What spin conditions add to a lower bound: the molecule CHBr₂Cl (SMILES ClC(Br)Br) with its C–Br4 bond stretched to 2.70 Å, in the valence orbitals of 6-31G

The molecule CHBr₂Cl (SMILES ClC(Br)Br, with its heavy atoms numbered from the left), with its C–Br4 bond stretched from 1.94 to 2.70 Å. Its nuclei are fixed at these points, in Å:
Cl 0.07 2.171 0.526
C −0.584 0.535 0.322
Br3 0.003 −0.648 1.746
Br4 0.111 −0.515 −2.067
H −1.673 0.578 0.358
We keep 26 electrons in 17 localized RHF/6-31G valence orbitals, freeze 68 core electrons and leave out everything beyond the span of the intrinsic atomic orbitals (built on a minimal ANO-RCC basis). Filled in Hartree–Fock: 1 = s(Cl), 2 = p(Cl), 3 = p′(Cl), 4 = σ(Cl–C), 5 = σ(C–Br3), 6 = σ(C–Br4), 7 = σ(C–H), 8 = s(Br3), 9 = p(Br3), 10 = p′(Br3), 11 = s(Br4), 12 = p(Br4), 13 = p′(Br4). Empty: 14 = σ*(Cl–C), 15 = σ*(C–Br3), 16 = σ*(C–Br4), 17 = σ*(C–H).

H is the Hamiltonian in these orbitals, defined by its integrals rounded to doubles, and E(singlet), E(triplet) and E(quintet) are its lowest energies at those spins, in this finite basis and not the continuum. Energies are in millihartree, measured from the Hartree–Fock energy, rounded to −5641.87884 hartree. Hartree–Fock means the solution that our iterations reach, which need not be the lowest. Bounds are proved, rounding errors included, and other numbers are only computed. The bounds are rounded outwards, and the windows between them come from the printed numbers. A solve can stop short of its optimum, usually by under 0.1 millihartree, so two solves of the same program can differ slightly.

A lower bound L comes from a semidefinite program that writes H − L as a sum of squares, plus terms that vanish at this electron number and spin. The P, Q and G conditions supply the squares O†O in which O is a sum of terms a_p a_q (P), of terms a†_p a†_q (Q), or of terms a†_p a_q and a constant (G). The T2′ condition supplies (C + u)†(C + u) + (C + v)(C + v)†, whose three-body parts cancel. Here C is a sum of cubic terms a†_p a_q a_r, and u and v are sums of single annihilators. The T1 condition supplies C†C + CC† with C a sum of terms a_p a_q a_r. The dual program minimizes the energy over one- and two-electron density matrices that give the vanishing terms a zero mean and no allowed square a negative one. No real state need have these relaxed density matrices.

Upper bounds come from selected-CI trial states of up to about a million determinants. For each state we try two or more choices of orbitals and starting point, suggested by a rough solve at its spin with the part of T2′ defined below, and keep the most promising. The number in brackets after each upper bound is the state's second-order perturbation correction, which estimates how far the bound is from the truth, unless the search has missed a lower state. Where a second-order correction has too many terms to sum, we estimate it from a random sample of them. After the rough solve, each solve starts near the trial state's density matrices or from an earlier solution, so a relaxed value that hardly affects the lower bound can stay too close to the trial state's.

The vanishing terms have the form X Y, where Y annihilates the state and X is any one-electron operator or constant. Y = N̂ − N is always available. What else we may use depends on which state of total spin S we choose to describe.
- None of them. We average over a spin multiplet and say nothing of its S. The density matrices are then spin-symmetric, which makes the program small, but the bound holds for all spins at once.
- Singlet. We also use Y = S₊, S₋ and S_z, at no extra cost.
- S_z. We take a state with S_z = S and use Y = N̂↑ − N↑ and N̂↓ − N↓. That takes about three times as many variables, and the bound holds for every spin from S up.
- Mean of S². We average over the multiplet, and use Y = Ŝ² − S(S + 1) with a constant X, which keeps the program small.
- Highest weight. We take the state with S_z = S, and use Y = S₊ as well.
Below, T2′ means its doublet part, in which C has spin ½, for a singlet or an average, and otherwise its terms that change S_z by ½. All cubic conditions means T1 and the whole of T2′. Where the relaxed occupations differ greatly from the trial state's, either the search for a trial state has missed a lower state, or the conditions don't fix the occupations, as often happens when several states have similar energies.

To gauge the correlation, we look at some of the strongest pair excitations, which move both electrons of a filled orbital i to an empty one a. Each couples to Hartree–Fock by K = (ia|ia) and lies Δ above it, so mixing in that one alone changes the energy by Δ/2 − √(Δ²/4 + K²).
Pair excitations: σ(C–Br4) → σ*(C–Br4) has K = 129 and Δ = 468, which give −33.2; σ(C–Br3) → σ*(C–Br3) has K = 131 and Δ = 1153, which give −14.7; σ(Cl–C) → σ*(Cl–C) has K = 140 and Δ = 1358, which give −14.3.

The singlet, with S(S + 1) = 0, has E(singlet) ≤ −135.95 (−0.02).
spin condition | squares | relaxed ⟨Ŝ²⟩ | E(singlet) ≥ | window
none | P, Q and G | 0.02 | −162.11 | 26.16
none | with T2′ | 0.00 | −136.94 | 0.99
none | with all cubic conditions | 0.00 | −136.93 | 0.98
singlet | P, Q and G | 0.00 | −161.79 | 25.84
singlet | with T2′ | 0.00 | −136.93 | 0.98
Some orbitals' occupations, with the singlet condition:
orbital | trial state | relaxed, with P, Q and G | relaxed, with T2′
σ(C–Br4) | 1.81 | 1.80 | 1.81
σ*(Cl–C) | 0.05 | 0.06 | 0.05
σ*(C–Br3) | 0.06 | 0.07 | 0.06
σ*(C–Br4) | 0.20 | 0.22 | 0.20

The triplet, with S(S + 1) = 2, has E(triplet) ≤ −71.33 (0.00).
spin condition | squares | relaxed ⟨Ŝ²⟩ | E(triplet) ≥ | window
S_z | P, Q and G | 2.01 | −92.38 | 21.05
S_z | with T2′ | 2.00 | −71.98 | 0.65
mean of S² | P, Q and G | 2.00 | −106.47 | 35.14
mean of S² | with T2′ | 2.00 | −76.38 | 5.05
mean of S² | with all cubic conditions | 2.00 | −76.38 | 5.05
highest weight | P, Q and G | 2.00 | −92.01 | 20.68
highest weight | with T2′ | 2.00 | −71.94 | 0.61
Some orbitals' occupations and spin densities n↑ − n↓, with the highest-weight condition:
orbital | trial state | relaxed, with P, Q and G | relaxed, with T2′
σ(C–Br4) | 1.33, 0.67 | 1.40, 0.60 | 1.32, 0.68
p(Br3) | 1.95, 0.05 | 1.93, 0.06 | 1.94, 0.05
p(Br4) | 1.85, 0.15 | 1.88, 0.12 | 1.87, 0.13
p′(Br4) | 1.88, 0.12 | 1.80, 0.20 | 1.88, 0.12
σ*(C–Br3) | 0.11, 0.05 | 0.13, 0.06 | 0.11, 0.05
σ*(C–Br4) | 0.96, 0.86 | 0.96, 0.84 | 0.96, 0.86

The quintet, with S(S + 1) = 6, has E(quintet) ≤ 174.69 (−0.02).
spin condition | squares | relaxed ⟨Ŝ²⟩ | E(quintet) ≥ | window
S_z | P, Q and G | 6.01 | 157.25 | 17.44
S_z | with T2′ | 6.00 | 174.08 | 0.61
mean of S² | P, Q and G | 6.00 | 100.92 | 73.77
mean of S² | with T2′ | 6.00 | 140.18 | 34.51
mean of S² | with all cubic conditions | 6.00 | 142.07 | 32.62
highest weight | P, Q and G | 6.00 | 157.88 | 16.81
highest weight | with T2′ | 6.00 | 174.12 | 0.57
Some orbitals' occupations and spin densities n↑ − n↓, with the highest-weight condition:
orbital | trial state | relaxed, with P, Q and G | relaxed, with T2′
p(Cl) | 1.91, 0.09 | 1.87, 0.13 | 1.91, 0.09
σ(C–Br4) | 1.14, 0.86 | 1.21, 0.79 | 1.14, 0.86
p(Br3) | 1.71, 0.29 | 1.69, 0.31 | 1.69, 0.31
p′(Br3) | 1.35, 0.65 | 1.44, 0.56 | 1.38, 0.62
p′(Br4) | 1.95, 0.05 | 1.91, 0.09 | 1.95, 0.05
σ*(Cl–C) | 0.14, 0.09 | 0.20, 0.13 | 0.14, 0.09
σ*(C–Br3) | 0.98, 0.85 | 0.93, 0.81 | 0.98, 0.85
σ*(C–Br4) | 1.01, 0.96 | 1.01, 0.94 | 1.01, 0.96

The best bounds in each spin's table give 64.01 ≤ E(triplet) − E(singlet) ≤ 65.60 and 245.45 ≤ E(quintet) − E(triplet) ≤ 246.63. So the singlet is the lowest of these. The triplet's bound with the S_z condition, −71.98, covers every higher spin too, so the ground state of H is a singlet.